A quantum dot of six unit cubes in two layers

Layer 1:
· · A ·
B C D E

Layer 2:
· · · ·
· F · ·

Layers are stacked along z, with x to the right and y up the page. Bound the lowest eigenvalue λ of the continuum −∇² in the union of A to F, with ψ = 0 on its surface. Where is the coarse lower bound's slack?

Bounds are rounded outwards (lower ones down, upper ones up). Gaps come from the printed bounds.

Enlarging the dot lowers λ, so the enclosing 4×2×2 box gives λ ≥ π²(1/16 + 1/4 + 1/4) ≥ 5.551. The ball of the same volume 6, with a radius just under 1.1273, lies lower too (Faber–Krahn), so λ ≥ π²/1.1273² ≥ 7.766. Along a wall-to-wall chord of length ℓ, the kinetic energy is at least π²/ℓ² per unit probability. Summed over the axis-parallel chords through a point, 1/ℓ² is 1/16 + 1/4 + 1 = 21/16 in C and D; 1/16 + 1 + 1 = 33/16 in B and E; 1/4 + 1 + 1 = 9/4 in A and F. So λ ≥ 21π²/16 ≥ 12.95.

A plane section, which costs at least its own lowest level (certified separately), can replace two of the chords. Each cube then pays for its section and for the chord normal to it.

normal | sections and their lower bounds | a cheapest cube | λ ≥
x | AD, CF 12.33; B, E 19.73 | C: 12.33 + π²/16 | 12.94
y | BCDEF 8.03; A 19.73 | D: 8.03 + π²/4 | 10.49
z | ABCDE 8.03; F 19.73 | C: 8.03 + π²/4 | 10.49

The inscribed 4×1×1 box BCDE gives λ ≤ 33π²/16 ≤ 20.36. A better trial state mixes the normalized ground states of three boxes, each extended by zero: u₁ on BCDE (4×1×1, level 20.36), u₂ on AD (1×2×1, level 22.21) and u₃ on CF (1×1×2, level 22.21). Where they overlap, (∫uᵢuⱼ, ∫∇uᵢ·∇uⱼ) is (0.347, 4.51) for u₁u₂ and u₁u₃. These are rounded to the safe side, and ψ = 2u₁ + u₂ + u₃ has ∫ψ² ≥ 8.776 and ∫|∇ψ|² ≤ 161.94, so λ ≤ 18.46.

Hersch's method gives each shared face its own number p, and adds p∫ψ² over that face to the energy on one side and −p∫ψ² on the other, which changes nothing in total. Each cube then separates into intervals with these Robin coefficients at their ends (∞ at walls), and λ is at least the lowest cube's level. The table gives each interval's two coefficients and its ground state, with rounded constants and coordinates measured within the cube, and adds up the exact levels, each rounded down.

cube | x ends: ground state | y | z | level ≥
A | (∞, ∞): sin(πx) | (−1.9, ∞): sinh(1.80(1−y)) | (∞, ∞): sin(πz) | 9.86 − 3.24 + 9.86 = 16.48
B | (∞, −1.9): sinh(1.80x) | (∞, ∞): sin(πy) | (∞, ∞): sin(πz) | −3.24 + 9.86 + 9.86 = 16.48
C | (1.9, 0): cos(1.06(1−x)) | (∞, ∞): sin(πy) | (∞, 1.9): sin(2.27z) | 1.12 + 9.86 + 5.14 = 16.12
D | (0, 1.9): cos(1.06x) | (∞, 1.9): sin(2.27y) | (∞, ∞): sin(πz) | 1.12 + 5.14 + 9.86 = 16.12
E | (−1.9, ∞): sinh(1.80(1−x)) | (∞, ∞): sin(πy) | (∞, ∞): sin(πz) | −3.24 + 9.86 + 9.86 = 16.48
F | (∞, ∞): sin(πx) | (∞, ∞): sin(πy) | (−1.9, ∞): sinh(1.80(1−z)) | 9.86 + 9.86 − 3.24 = 16.48

Hence λ ≥ 16.12, set by C and D, which beats the planes' 12.94. Subdividing tightens this. Each row below uses the optimal p on its grid for the lower bound, and Rayleigh–Ritz with piecewise triquadratic functions for the upper one. Graded parts grow as 1:3:5 from both ends.

parts per side | numbers p | functions | lower | upper | gap/upper | time
1 | 5 | 11 | 16.22 | 17.58 | 7.7% | 10 ms
2 equal | 92 | 207 | 16.41 | 17.38 | 5.6% | 30 ms
4 equal | 944 | 2303 | 16.78 | 17.22 | 2.6% | 0.2 s
4 graded | 944 | 2303 | 16.90 | 17.20 | 1.7% | 0.2 s
6 graded | 3420 | 8591 | 17.02 | 17.18 | 0.93% | 0.8 s

With undivided cubes, the best p makes all 6 levels equal, and their Lagrange multipliers act as probabilities. On the best trial state the 6 inequalities have a total slack of 17.18 − 16.22 ≈ 0.96. The shares, uncertified, are:

cube | multiplier | trial probability | slack
C, D (each) | 38.7% | 39.9% | 44.2%
A, F (each) | 8.4% | 6.7% | 3.9%
B, E (each) | 2.9% | 3.4% | 1.9%